The lowest [3,1]S° level of four electrons on a many-valley donor of charge 12, from its neighbours in Z

In an isotropic effective-mass model, four electrons with spin and valley labels are bound to a fixed charge Z = 12. In the continuum and in effective hartree, H = Σᵢ(pᵢ²/2 − 12/rᵢ) + Σᵢ<ⱼ 1/rᵢⱼ. The sector [3,1]S° has an orbital function of Young symmetry [3,1] (three electrons can share an orbital, but not four), L = 0 and odd parity, with multiplets at E₁ ≤ E₂ ≤ …. Separate calculations give lower bounds on E₁ for two other values of the attracting charge Z, and for each a trial state with kinetic energy at most T, ⟨Σ1/rᵢ⟩ at least A and repulsion at most B:
Z | E₁ ≥ | T | A | B
10 | −71.8620 | 71.8596 | 15.1612 | 7.8938
18 | −244.7075 | 244.7049 | 28.0500 | 15.4916
What do these prove about E₁ at Z = 12, with no new integrals?

Bounds are rounded outwards (lower ones down, upper ones up), with square roots rounded up and E₁/Z² down. Gaps come from the printed bounds.

E₁ is a minimum over states, so each row gives an upper bound T − 12A + B. Shrinking all lengths by s makes that s²T − s(12A − B), whose least value is −(12A − B)²/(4T).
From Z = 10: 12A − B = 174.0406, so E₁ ≤ −102.1810 as it stands, and E₁ ≤ −105.3795 at s ≈ 1.2110.
From Z = 18: 12A − B = 321.1084, so E₁ ≤ −76.4035 as it stands, and E₁ ≤ −105.3417 at s ≈ 0.6561.

Without repulsion the sector begins with 1s2p²3p at −116, so E₁ ≥ −(29/36)Z² ≥ −116. Gaps below are measured from −105.3795, relative to the 10.6205 between these two.

1. In lengths 1/Z, H/Z² has a unit attracting charge and a positive repulsion of strength 1/Z. So E₁/Z² can only rise as Z falls, and E₁ ≥ (2/3)² × (−244.7075) ≥ −108.7589, a gap of 32%.
2. A minimum of linear functions of Z is concave, and lies above its chords. As 12 = (3/4)·10 + (1/4)·18, E₁ ≥ (3/4)(−71.8620) + (1/4)(−244.7075) ≥ −115.0734, a gap of 91%. Even −(29/36)Z² alone would lose (29/36) × 2 × 6 = 9.67 to this chord, against the 9.69 lost here.
3. Likewise E₁/Z² is concave in 1/Z. As 1/12 = (5/8)/10 + (3/8)/18, E₁ ≥ 144[(5/8)(−0.7186200) + (3/8)(−0.7552701)] ≥ −105.4604, a gap of 0.76%.
4. By the dilation above, √(−E₁) is a maximum of the linear functions (ZA − B)/(2√T), so it's convex in Z. Then √(−E₁) ≤ (3/4) × 8.477146 + (1/4) × 15.643130, and E₁ ≥ −105.4451, a gap of 0.62%.
5. Its slope never exceeds the limit √(29/36), so Z = 10 alone gives √(−E₁) ≤ 8.477146 + 2 × 0.897528, and E₁ ≥ −105.5182, a gap of 1.3%.

Thus −105.4451 ≤ E₁ ≤ −105.3795, by step 4. Uncertified, an interpolation of separate variational energies at Z = 4, 6, 10 and 18 gives E₁ ≈ −105.4042, and step 4 with those energies as inputs gives −105.4423. So of the gap of 0.0656, about 0.0247 is in the borrowed trial state, 0.0381 in the chord and 0.0028 in the given lower bounds.